Certifying the spin gap of a 10-dot piece of the triangular lattice in the extended Hubbard model

The dots, with one orbital each, lie on a triangular grid:

   1           2
 3   4   5   6   7
       8   9
        10

The 15 nearest-neighbour bonds are 3–4–5–6–7, 8–9–10, 1–3, 1–4, 2–6, 2–7, 4–8, 5–8, 5–9, 6–9 and 8–10. The Hamiltonian is H = −t Σ hᵢⱼ + U Σ nᵢ↑nᵢ↓ + Σ Vᵢⱼnᵢnⱼ, where hᵢⱼ = Σσ (c†ᵢσ cⱼσ + h.c.) hops along a bond. Here t = 1 and U = 4, so energies are in units of t. The last sum has each pair of dots once. At r spacings apart, Vᵢⱼ is 1/r rounded to 0.01.

For 11 electrons in this finite lattice model, E(S) is the lowest energy with total spin S. Which spin lies lowest, and by how much?

Bounds are rounded outwards (lower ones down, upper ones up). Gaps and ratios come from the rounded numbers.

The one-electron levels are −3.420, −2.115, −1.636, −0.262, 0.254, 1 (twice), 1.496, 1.822 and 1.861, so 11 free electrons leave an open shell, with one in the two orbitals at 1. That level is spanned by |1⟩ − |3⟩ and |2⟩ − |7⟩, which share no dot. The table has the first four of the five possible spins.

S | multiplets | free electrons | E(S) ≤ (Lanczos vector)
1/2 | 27,720 | −13.36 | 27.982
3/2 | 19,800 | −12.61 | 27.920
5/2 | 4,950 | −10.85 | 29.064
7/2 | 440 | −7.40 | 31.679

The trial states suggest Δ = E(1/2) − E(3/2) ≈ 0.062, but a positive lower bound on Δ needs a lower bound on E(1/2) above 27.920. We minimize ⟨H⟩ over moments for which ⟨A†B⟩ is a positive semidefinite matrix, and verify the dual solution in interval arithmetic. The sector enters as ⟨A†Z⟩ = 0 for Z = Σnᵢ − 11 and the total Sᶻ − S and S⁺, which annihilate a multiplet's top state. Moments are averaged over the symmetry (1↔2, 3↔7, 4↔6, 8↔9). Rung 0 draws A and B from 1, cᵢσ, nᵢ, nᵢ↑nᵢ↓, cᵢ↑cᵢ↓ and the spins Sᵢ, and each later rung adds a family, all together with adjoints, spin-rotated images and i ↔ j.

rung | added | moments | seconds | E(1/2) ≥ | E(3/2) ≥ | Δ ≥ | Δ ≤
0 | – | 331 and 331 | 0.4 | 23.416 | 24.183 | −4.504 | 3.799
1 | nᵢ↓cᵢ↑ on the 10 dots | 473 and 473 | 0.3 | 26.406 | 26.902 | −1.514 | 1.080
2 | c†ᵢσ cⱼσ′ and cᵢσ cⱼσ′ on the 15 bonds | 1771 and 1771 | 7.5 | 27.198 | 27.515 | −0.722 | 0.467
3 | Sᶻᵢcⱼ↑ + S⁻ᵢcⱼ↓ on the 15 bonds | 2543 and 2543 | 14 | 27.520 | 27.684 | −0.400 | 0.298
4 | nᵢcⱼ↑ on the 15 bonds | 3875 and 3875 | 41 | 27.609 | 27.754 | −0.311 | 0.228

No rung proves Δ > 0: the last leaves 0.373 between the bounds on E(1/2), which is 6.0 times the expected gap. The differences of each rung's two lower bounds, −0.496, −0.317, −0.164 and −0.145 from rung 1 on, are only estimates, and rungs 1, 2, 3 and 4 have the sign opposite to the trial states'.

Fixing Sᶻ = 1/2 alone could never prove this order, since the quartet has such a component too. At rung 2 the bound with no condition on the spin is 27.173, against 27.198 for S = 1/2.

Some uncertified moments at rung 4, beside the symmetry-averaged trial states', are:

moment | S = 1/2, optimum | S = 1/2, trial | S = 3/2, optimum | S = 3/2, trial
⟨Sᶻ₁⟩ | 0.110 | 0.036 | 0.297 | 0.303
⟨Sᶻ₃⟩ | 0.108 | 0.038 | 0.287 | 0.293
⟨Sᶻ₄⟩ | 0.008 | 0.065 | 0.052 | 0.054
⟨Sᶻ₅⟩ | −0.004 | −0.026 | −0.011 | −0.033
⟨Sᶻ₈⟩ | 0.028 | 0.143 | 0.124 | 0.137
⟨Sᶻ₁₀⟩ | −0.006 | −0.038 | −0.008 | −0.042
⟨h₁₃⟩ | 0.709 | 0.645 | 0.636 | 0.639
⟨h₁₄⟩ | 0.757 | 0.800 | 0.792 | 0.801
⟨h₃₄⟩ | 0.766 | 0.808 | 0.801 | 0.813
⟨h₄₅⟩ | 0.883 | 0.886 | 0.880 | 0.881
⟨h₄₈⟩ | 0.931 | 0.860 | 0.877 | 0.877
⟨h₅₈⟩ | 0.717 | 0.729 | 0.715 | 0.733
⟨h₈₉⟩ | 0.495 | 0.529 | 0.564 | 0.568
⟨h₈,₁₀⟩ | 0.947 | 0.956 | 0.936 | 0.954
electrons per orbital at 0.254 | 1.182 | 1.042 | 1.050 | 0.997
electrons per orbital at 1.000 | 0.941 | 1.000 | 0.997 | 1.000
electrons per orbital at 1.496 | 0.120 | 0.101 | 0.136 | 0.097
electrons per orbital at 1.822 | 0.075 | 0.070 | 0.073 | 0.070
electrons per orbital at 1.861 | 0.063 | 0.052 | 0.055 | 0.047

For other values of U the first rungs give these lower bounds on Δ.

U | E(3/2) ≤ | E(1/2) ≤ | difference | rung 1 | rung 2 | rung 3
1 | 19.744 | 19.656 | −0.088 | −0.774 | −0.236 | −0.228
2 | 22.680 | 22.713 | 0.033 | −0.740 | −0.193 | −0.121
8 | 35.508 | 35.522 | 0.014 | −2.726 | −1.705 | −0.966
16 | 45.344 | 45.332 | −0.012 | −3.042 | −2.093 | −1.084